Anticommutators of three-fermion operators for the Hubbard model on an infinite chain with second-neighbour bonds

The number of electrons is free. h is the hopping below for each spin, plus U(n↑ − ½)(n↓ − ½) on each site of one cell. H is the sum of h over all shifts of the site numbers. Enclose the ground-state energy per site, e₀, for
  (a) the hopping (−4c₁†c₂ − 3c₁†c₃ + h.c.), with U = 8
  (b) the hopping (−4c₁†c₂ − 2c₁†c₃ + h.c.), with U = 8
  (c) the hopping (−3c₁†c₂ − 2c₁†c₃ + h.c.), with U = 8
  (d) the hopping (−3c₁†c₂ − c₁†c₃ + h.c.), with U = 8

Bounds are rounded outwards (lower ones down, upper ones up). Percentages come from the rounded numbers as printed.

(a) For the annihilator χ of one site and spin, let ζ = 2n − 1 for the opposite spin there. Let η be (U/8)ζχ plus each neighbour's annihilator times a share of that bond's hopping. Then η†η + ηη† is the number r², the sum of the squared coefficients. With A = rχ + η and B = rχ − η, A†A + BB† = 2r(r + K), where K is the site's shares of the bonds plus half its interaction. So K ≥ −r. Take, for one translate of each site,
  at c₃, η = ζc₃ − (3/2)c₁ − 2c₂ − 2c₄ − (3/2)c₅, r² = 1 + 9/4 + 4 + 4 + 9/4 = 27/2
Each bond's two shares add up to its hopping, so H is the sum of the K over sites and spins, and e₀ ≥ −2(3√6/2) = −3√6 ≥ −7.3485.

For an upper bound, use a product of dimers, between which hopping has mean 0. A dimer with hopping t and repulsions U and U′ has the ground-state energy −√(4t² + (U + U′)²/16), and a lone electron has −U/4. Take the dimer 2–3, repeated every two sites. Averaging over two cells, e₀ ≤ (−√(64 + 16))/2 = −2√5 ≤ −4.4721.

Hence −7.3485 ≤ e₀ ≤ −4.4721, a gap of 116% of the trial energy's depth below the level of separate atoms (at −2).

(b) Take, for one translate of each site,
  at c₃, η = ζc₃ − c₁ − 2c₂ − 2c₄ − c₅, r² = 1 + 1 + 4 + 4 + 1 = 11
So e₀ ≥ −2(√11) = −2√11 ≥ −6.6333.

Take the dimer 2–3, repeated every two sites. Averaging over two cells, e₀ ≤ (−√(64 + 16))/2 = −2√5 ≤ −4.4721.

Hence −6.6333 ≤ e₀ ≤ −4.4721, a gap of 87% of the trial energy's depth below the level of separate atoms (at −2).

(c) Take, for one translate of each site,
  at c₃, η = ζc₃ − c₁ − (3/2)c₂ − (3/2)c₄ − c₅, r² = 1 + 1 + 9/4 + 9/4 + 1 = 15/2
So e₀ ≥ −2(√30/2) = −√30 ≥ −5.4773.

Take the dimer 2–3, repeated every two sites. Averaging over two cells, e₀ ≤ (−√(36 + 16))/2 = −√13 ≤ −3.6055.

Hence −5.4773 ≤ e₀ ≤ −3.6055, a gap of 117% of the trial energy's depth below the level of separate atoms (at −2).

(d) Take, for one translate of each site,
  at c₃, η = ζc₃ − (1/2)c₁ − (3/2)c₂ − (3/2)c₄ − (1/2)c₅, r² = 1 + 1/4 + 9/4 + 9/4 + 1/4 = 6
So e₀ ≥ −2(√6) = −2√6 ≥ −4.8990.

Take the dimer 2–3, repeated every two sites. Averaging over two cells, e₀ ≤ (−√(36 + 16))/2 = −√13 ≤ −3.6055.

Hence −4.8990 ≤ e₀ ≤ −3.6055, a gap of 81% of the trial energy's depth below the level of separate atoms (at −2).